Cutting a C₂₄H₁₆ hydrocarbon with five hexagons into fragments: lower bounds in the Hubbard model

The molecule is C₂₄H₁₆, with the SMILES C=C1C(=CC2=CC=CC=C2)C2=CC=CC3=CC=C4C=CC=C1C4=C32. Its 24 carbons, numbered in that order, have one π orbital each, and the 28 bonds are 1–2–…–10, 11–12–…–24, 2–22, 3–11, 5–10, 11–24, 15–24 and 18–23. The Hamiltonian is H = −t Σ hᵢⱼ + U Σ nᵢ↑nᵢ↓, where hᵢⱼ = Σσ (c†ᵢσ cⱼσ + h.c.) hops along a bond. Here t = 1 and U = 4, so energies are in units of t.

We bound E₀, the lowest energy of this finite lattice model with 24 π electrons, using interacting pieces of at most six atoms.

Bounds are rounded outwards (lower ones down, upper ones up), unless marked “about”. Gaps and percentages come from the printed numbers.

From above, the best determinant found, which breaks spin symmetry with |n↑ − n↓| up to 0.88, gives −12.885 and a matrix-product state of bond dimension 300 gives E₀ ≤ −15.655, with a hopping energy of −26.8. For a lower bound, put xᵢ = nᵢ − 1 and qᵢ = xᵢ²/2. Since Σxᵢ = 0, the on-site terms equal 4Σqᵢ. If H is cut into pieces, E₀ is at least the sum of their lowest eigenvalues, each taken over all electron numbers N and spins S (Anderson's bound).

Start with the bonds. Each term is shared equally among those of the 28 pieces that contain it. Like pieces share a row.

piece | how many | N, S | energy ≥
−h₁₂ + 4q₁ + (4/3)q₂ | 1 | 2, 0 | −1.0704
−h₂₃ + (4/3)(q₂ + q₃) | 8 | 2, 0 | −1.4416
−h₃₄ + (4/3)q₃ + 2q₄ | 10 | 2, 0 | −1.3334
−h₆₇ + 2(q₆ + q₇) | 9 | 2, 0 | −1.2361

So E₀ ≥ −1.0704 − 8×1.4416 − 10×1.3334 − 9×1.2361 = −37.0621. The pieces' ground states disagree: ⟨q₂⟩ is 0.111 in {1, 2} but 0.171 in {2, 22} (the symmetry-averaged trial state has 0.120). Moving a little of a term to the piece where it contributes the higher energy raises the sum.

The next table tunes the shares, then adds a free-electron piece that spans the whole graph (its minimum is −Σ|one-electron levels|), and then lets overlapping pieces trade terms Sᵢ·Sⱼ, xᵢxⱼ and longer hops that cancel in the sum. A piece that lies inside a larger one is dropped. A linking piece is a bond that those rings miss, with its neighbours if that makes at most six.

pieces | how many | atoms in each | equal | tuned | free piece | trades | gap/hopping energy | seconds
bonds | 28 | 2 | −37.07 | −36.93 | −27.71 | −27.71 | 45% | 3.4
stars (an atom and its neighbours) | 23 | 3–4 | −21.90 | −19.08 | −19.08 | −18.87 | 12% | 6.8
connected triples | 41 | 3 | −24.39 | −22.27 | −21.60 | −21.56 | 22% | 15
hexagons with linking pieces | 8 | 4–6 | −19.89 | −18.75 | −18.67 | −18.47 | 11% | 18
connected sets of four | 70 | 4 | −24.16 | −18.58 | −18.58 | −18.02 | 8.8% | 170
bonds with all their neighbours | 27 | 4–6 | −21.43 | −18.07 | −18.07 | −17.41 | 6.5% | 120

For the bonds with all their neighbours, the three steps remove 58%, 0% and 11% of the equal shares' gap. The connected sets of four end above the hexagons with linking pieces, although the latter have up to six atoms. Without the free piece, the tuned bonds do worse than simply dropping U, which gives about −33.23.

Here is a whole certificate on the hexagons with linking pieces, with the shares from the column “tuned” rounded. A piece's slack is its mean in the trial state less its bound.

piece | copies | N, S | energy ≥ | slack
−h₁₂ − 0.5h₂₃ − 0.8h₂,₂₂ + 4(q₁ + q₂) + 0.2q₂₂ | 1 | 4, 1 | −1.490 | 0.215
−0.5h₂₃ − 0.9h₃₄ − 0.8h₃,₁₁ − 0.1h₄₅ + 4.2q₃ + 1.9q₄ − 0.1q₅ + 0.4q₁₁ | 1 | 4, 1 or 6, 1 | −1.553 | 0.303
−0.2(h₂,₂₂ + h₃,₁₁) − 0.5h₁₁,₂₄ − 0.6h₂₂,₂₃ − 0.7h₂₃,₂₄ − 0.1q₃ + 1.3q₁₁ + 1.5q₂₂ + 2.1(q₂₃ + q₂₄) | 1 | 6, 0 | −1.597 | 0.700
−0.1h₃₄ − 0.9h₄₅ − 0.7(h₅₆ + h₅,₁₀) − 0.1q₃ + 2.1q₄ + 4.7q₅ + 0.4(q₆ + q₁₀) | 1 | 4, 1 or 6, 1 | −1.502 | 0.277
−0.3(h₅₆ + h₅,₁₀) − (h₆₇ + h₇₈ + h₈₉ + h₉,₁₀) − 0.6q₅ + 3.6(q₆ + q₁₀) + 4(q₇ + q₈ + q₉) | 1 | 5, 1/2 or 7, 1/2 | −2.868 | 0.101
−(h₁₁,₁₂ + h₁₂,₁₃ + h₁₃,₁₄ + h₁₄,₁₅) − 0.5(h₁₁,₂₄ + h₁₅,₂₄) + 2.3q₁₁ + 4(q₁₂ + q₁₃ + q₁₄) + 1.9q₁₅ + 0.8q₂₄ | 1 | 6, 0 | −3.461 | 0.446
−(h₁₅,₁₆ + h₁₆,₁₇ + h₁₇,₁₈) − 0.5h₁₅,₂₄ − 0.6h₁₈,₂₃ − 0.3h₂₃,₂₄ + 2.1(q₁₅ + q₁₈) + 4(q₁₆ + q₁₇) + 1.2q₂₃ + 1.1q₂₄ | 1 | 6, 0 | −3.097 | 0.727
−(h₁₈,₁₉ + h₁₉,₂₀ + h₂₀,₂₁ + h₂₁,₂₂) − 0.4(h₁₈,₂₃ + h₂₂,₂₃) + 1.9q₁₈ + 4(q₁₉ + q₂₀ + q₂₁) + 2.3q₂₂ + 0.7q₂₃ | 1 | 6, 0 | −3.255 | 0.399

So E₀ ≥ −1.490 − 1.553 − 1.597 − 1.502 − 2.868 − 3.461 − 3.097 − 3.255 = −18.823. The slacks add up to 3.168, which is this certificate's gap, and 23% of that lies in the piece on {15, 16, 17, 18, 23, 24}. The best entry in the table of all the cuts gives −17.41 ≤ E₀ ≤ −15.655.